Five particles on a line with contact forces, of masses 1, 1, 1, 1 and ∞

In the 1D continuum (ħ = 1), five particles with masses 1, 1, 1, 1 and ∞ have
H = p₁²/2 + p₂²/2 + p₃²/2 + p₄²/2 − 4δ(x₁₂) − δ(x₁₃) − δ(x₁₄) − δ(x₁₅) − δ(x₂₃) − δ(x₂₄) − δ(x₂₅) − 2δ(x₃₄) − 4δ(x₃₅) − 4δ(x₄₅).
E is the bottom of the spectrum, with particle 5 fixed, with no exchange symmetry imposed. Here xᵢⱼ = xᵢ − xⱼ.

Final and intermediate bounds are rounded outwards (lower ones down, upper ones up). Percentage gaps come from the printed bounds.

1. Pairs. If the momentum k is conjugate to a separation x, the lowest level of ak² − gδ(x) is −g²/(4a). A sum of such terms is at least the sum of their minima, and repulsions can be dropped. If each particle splits its kinetic energy equally among its pairs, they get a = 1/4, 1/4, 1/4, 1/8, 1/4, 1/4, 1/8, 1/4, 1/8, 1/8, and E ≥ −(16/(1/4) + 4/(1/4) + 2/(1/8) + 4/(1/4) + 2·16/(1/8))/4 = −92.

2. Local energy. The kinks of ψ = exp(−(1/2)(4|x₁₂| + |x₁₃| + |x₁₄| + 2|x₁₅| + |x₂₃| + |x₂₄| + 2|x₂₅| + 2|x₃₄| + 8|x₃₅| + 8|x₄₅|)) cancel every δ. With the particles in a given order, ψ decays along each gap at a rate that sums the coefficients across it. Let Q = Σ (change of rate at a particle)²/(its mass). With rates in units of 1/2, Hψ/ψ = −(1/8)Q. Up to symmetry, with relative multiplicities marked ×, the orders are
12345 (×2): rates 8, 8, 16, 20; Q = 8² + 8² + 4² = 144
12354 (×2): rates 8, 8, 16, 12; Q = 8² + 8² + 12² = 272
12534 (×2): rates 8, 8, 20, 12; Q = 8² + 8² + 12² = 272
13245 (×2): rates 8, 18, 16, 20; Q = 8² + 10² + 2² + 4² = 184
13254 (×2): rates 8, 18, 16, 12; Q = 8² + 10² + 2² + 12² = 312
13425 (×2): rates 8, 18, 24, 20; Q = 8² + 10² + 6² + 4² = 216
13452 (×2): rates 8, 18, 24, 8; Q = 8² + 10² + 6² + 8² = 264
13524 (×2): rates 8, 18, 18, 12; Q = 8² + 10² + 6² + 12² = 344
13542: rates 8, 18, 18, 8; Q = 8² + 10² + 10² + 8² = 328
15234 (×2): rates 8, 24, 20, 12; Q = 8² + 4² + 8² + 12² = 288
15324 (×2): rates 8, 24, 18, 12; Q = 8² + 6² + 6² + 12² = 280
31245 (×2): rates 12, 18, 16, 20; Q = 12² + 6² + 2² + 4² = 200
31254 (×2): rates 12, 18, 16, 12; Q = 12² + 6² + 2² + 12² = 328
31425 (×2): rates 12, 18, 24, 20; Q = 12² + 6² + 6² + 4² = 232
31524: rates 12, 18, 18, 12; Q = 12² + 6² + 6² + 12² = 360
34125 (×2): rates 12, 20, 24, 20; Q = 12² + 8² + 4² + 4² = 240
By Barta's inequality the worst order, 31524, gives E ≥ −(1/8)·360 = −45.

3. The same ψ as a trial state. An order's weight is its relative multiplicity (1 unless marked) over the product of its rates:
Σ weights = 2/20480 + 2/12288 + 2/15360 + 2/46080 + 2/27648 + 2/69120 + 2/27648 + 2/31104 + 1/20736 + 2/46080 + 2/41472 + 2/69120 + 2/41472 + 2/103680 + 1/46656 + 2/115200 ≤ 0.00094704,
Σ weights·Q = 288/20480 + 544/12288 + 544/15360 + 368/46080 + 624/27648 + 432/69120 + 528/27648 + 688/31104 + 328/20736 + 576/46080 + 560/41472 + 400/69120 + 656/41472 + 464/103680 + 360/46656 + 480/115200 ≥ 0.25155,
so E ≤ −(1/8)·0.25155/0.00094704 ≤ −33.20.

Result: −45 ≤ E ≤ −33.20. Relative to the trial state's total binding, 33.20, the gaps are 177% (equal shares) and 35.5% (local energy). Orders equivalent to 31524 hold 2.3% of ψ², and those equivalent to 12354, with the largest weight, hold 17.2%.

The same argument bounds each pair of fragments. Their largest Q add up to one of these values, each shown for one split:
2345 and 1: 11² + 2² + 11² = 246
1245 and 3: 7² + 5² + 10² = 174
1234 and 5: 6² + 2² + 2² + 6² = 80
345 and 12: 10² + 10² + 4² + 4² = 232
245 and 13: 3² + 9² + 1² + 1² = 92
234 and 15: 3² + 3² + 2² = 22
124 and 35: 5² + 5² + 8² = 114
So the break-up threshold is at least −(1/8)·246 = −30.75, and the cluster is bound by at least 2.45.

Second case. Five particles with masses 1, 1, 1, 1 and ∞ have
H = p₁²/2 + p₂²/2 + p₃²/2 + p₄²/2 − 2δ(x₁₂) − 4δ(x₁₃) − 4δ(x₁₄) − 3δ(x₁₅) − 4δ(x₂₃) − 4δ(x₂₄) − 3δ(x₂₅) − 2δ(x₃₄) − δ(x₃₅) − δ(x₄₅).

1. Pairs. If each particle splits its kinetic energy equally among its pairs, they get a = 1/4, 1/4, 1/4, 1/8, 1/4, 1/4, 1/8, 1/4, 1/8, 1/8, and E ≥ −(2·4/(1/4) + 4·16/(1/4) + 2·9/(1/8) + 2/(1/8))/4 = −112.

2. Local energy. The kinks of ψ = exp(−(|x₁₂| + 2|x₁₃| + 2|x₁₄| + 3|x₁₅| + 2|x₂₃| + 2|x₂₄| + 3|x₂₅| + |x₃₄| + |x₃₅| + |x₄₅|)) cancel every δ. With rates in units of 1, Hψ/ψ = −(1/2)Q. Up to symmetry, with relative multiplicities marked ×, the orders are
12345 (×2): rates 8, 14, 12, 8; Q = 8² + 6² + 2² + 4² = 120
12354 (×2): rates 8, 14, 12, 6; Q = 8² + 6² + 2² + 6² = 140
12534 (×2): rates 8, 14, 10, 6; Q = 8² + 6² + 4² + 6² = 152
13245 (×2): rates 8, 10, 12, 8; Q = 8² + 2² + 2² + 4² = 88
13254 (×2): rates 8, 10, 12, 6; Q = 8² + 2² + 2² + 6² = 108
13425 (×2): rates 8, 10, 10, 8; Q = 8² + 2² + 2² = 72
13452 (×2): rates 8, 10, 10, 8; Q = 8² + 2² + 8² = 132
13524 (×2): rates 8, 10, 10, 6; Q = 8² + 2² + 4² + 6² = 120
13542: rates 8, 10, 10, 8; Q = 8² + 2² + 2² + 8² = 136
15234 (×2): rates 8, 10, 10, 6; Q = 8² + 4² + 6² = 116
15324 (×2): rates 8, 10, 10, 6; Q = 8² + 4² + 6² = 116
31245 (×2): rates 6, 10, 12, 8; Q = 6² + 4² + 2² + 4² = 72
31254 (×2): rates 6, 10, 12, 6; Q = 6² + 4² + 2² + 6² = 92
31425 (×2): rates 6, 10, 10, 8; Q = 6² + 4² + 2² = 56
31524: rates 6, 10, 10, 6; Q = 6² + 4² + 4² + 6² = 104
34125 (×2): rates 6, 10, 10, 8; Q = 6² + 4² + 2² = 56
By Barta's inequality the worst order, 12534, gives E ≥ −(1/2)·152 = −76.

3. The same ψ as a trial state.
Σ weights = 2/10752 + 2/8064 + 2/6720 + 2/7680 + 2/5760 + 2/6400 + 2/6400 + 2/4800 + 1/6400 + 2/4800 + 2/4800 + 2/5760 + 2/4320 + 2/4800 + 1/3600 + 2/4800 ≤ 0.0052919,
Σ weights·Q = 240/10752 + 280/8064 + 304/6720 + 176/7680 + 216/5760 + 144/6400 + 264/6400 + 240/4800 + 136/6400 + 232/4800 + 232/4800 + 144/5760 + 184/4320 + 112/4800 + 104/3600 + 112/4800 ≥ 0.53751,
so E ≤ −(1/2)·0.53751/0.0052919 ≤ −50.78.

Result: −76 ≤ E ≤ −50.78. Relative to the trial state's total binding, 50.78, the gaps are 121% (equal shares) and 49.7% (local energy). Orders equivalent to 12534 hold 5.6% of ψ², and those equivalent to 31254, with the largest weight, hold 8.7%.

The same argument bounds each pair of fragments. Their largest Q add up to one of these values, each shown for one split:
2345 and 1: 7² + 2² + 4² = 69
1245 and 3: 6² + 4² + 5² = 77
1234 and 5: 5² + 3² + 3² + 5² = 68
345 and 12: 2² + 2² + 1² + 1² = 10
245 and 13: 5² + 3² + 2² + 2² = 42
234 and 15: 4² + 1² + 3² + 3² = 35
125 and 34: 4² + 4² + 1² + 1² = 34
124 and 35: 3² + 1² + 4² + 1² = 27
So the break-up threshold is at least −(1/2)·77 = −38.5, and the cluster is bound by at least 12.28.

Third case. Five particles with masses 1, 1, 1, 1 and ∞ have
H = p₁²/2 + p₂²/2 + p₃²/2 + p₄²/2 − 2δ(x₁₂) − 2δ(x₁₃) − 2δ(x₁₄) + δ(x₁₅) − 2δ(x₂₃) − 2δ(x₂₄) + δ(x₂₅) − δ(x₃₄) − 6δ(x₃₅) − 6δ(x₄₅).

1. Pairs. If each particle splits its kinetic energy equally among its attractive pairs, they get a = 1/3, 7/24, 7/24, 7/24, 7/24, 1/4, 1/8, 1/8, and E ≥ −(4/(1/3) + 4·4/(7/24) + 1/(1/4) + 2·36/(1/8))/4 = −1132/7 ≥ −161.72.

2. Local energy. The kinks of ψ = exp(−(1/2)(2|x₁₂| + 2|x₁₃| + 2|x₁₄| − 2|x₁₅| + 2|x₂₃| + 2|x₂₄| − 2|x₂₅| + |x₃₄| + 12|x₃₅| + 12|x₄₅|)) cancel every δ. With rates in units of 1/2, Hψ/ψ = −(1/8)Q. Up to symmetry, with relative multiplicities marked ×, the orders are
12345 (×2): rates 4, 4, 13, 20; Q = 4² + 9² + 7² = 146
12354 (×2): rates 4, 4, 13, 17; Q = 4² + 9² + 17² = 386
12534 (×2): rates 4, 4, 32, 17; Q = 4² + 15² + 17² = 530
13245 (×2): rates 4, 17, 13, 20; Q = 4² + 13² + 4² + 7² = 250
13254 (×2): rates 4, 17, 13, 17; Q = 4² + 13² + 4² + 17² = 490
13425 (×2): rates 4, 17, 28, 20; Q = 4² + 13² + 11² + 8² = 370
13452 (×2): rates 4, 17, 28, 4; Q = 4² + 13² + 11² + 4² = 322
13524 (×2): rates 4, 17, 17, 17; Q = 4² + 13² + 17² = 474
13542: rates 4, 17, 17, 4; Q = 4² + 13² + 13² + 4² = 370
15234 (×2): rates 4, 28, 32, 17; Q = 4² + 4² + 15² + 17² = 546
15324 (×2): rates 4, 28, 17, 17; Q = 4² + 11² + 17² = 426
31245 (×2): rates 17, 17, 13, 20; Q = 17² + 4² + 7² = 354
31254 (×2): rates 17, 17, 13, 17; Q = 17² + 4² + 17² = 594
31425 (×2): rates 17, 17, 28, 20; Q = 17² + 11² + 8² = 474
31524: rates 17, 17, 17, 17; Q = 17² + 17² = 578
34125 (×2): rates 17, 32, 28, 20; Q = 17² + 15² + 4² + 8² = 594
By Barta's inequality a worst order, 31254, gives E ≥ −(1/8)·594 = −74.25.

3. The same ψ as a trial state.
Σ weights = 2/4160 + 2/3536 + 2/8704 + 2/17680 + 2/15028 + 2/38080 + 2/7616 + 2/19652 + 1/4624 + 2/60928 + 2/32368 + 2/75140 + 2/63869 + 2/161840 + 1/83521 + 2/304640 ≤ 0.0023390,
Σ weights·Q = 292/4160 + 772/3536 + 1060/8704 + 500/17680 + 980/15028 + 740/38080 + 644/7616 + 948/19652 + 370/4624 + 1092/60928 + 852/32368 + 708/75140 + 1188/63869 + 948/161840 + 578/83521 + 1188/304640 ≥ 0.82498,
so E ≤ −(1/8)·0.82498/0.0023390 ≤ −44.08.

Result: −74.25 ≤ E ≤ −44.08. Relative to the trial state's total binding, 44.08, the gaps are 267% (equal shares) and 68.4% (local energy). Orders equivalent to 31254 hold 1.3% of ψ², and those equivalent to 12354, with the largest weight, hold 24.2%.

The same argument bounds each pair of fragments. Their largest Q (0 for one without attraction) add up to one of these values, each shown for one split:
2345 and 1: 15² + 2² + 15² = 454
1245 and 3: 16² + 2² + 6² = 296
1234 and 5: 6² + 2² + 3² + 5² = 74
345 and 12: 13² + 13² + 2² + 2² = 346
245 and 13: 14² + 4² + 2² + 2² = 220
234 and 15: 4² + 1² + 3² = 26
125 and 34: 4² + 1² + 1² = 18
124 and 35: 4² + 4² + 12² = 176
So the break-up threshold is at least −(1/8)·454 = −56.75, which is too low for −44.08 to prove binding.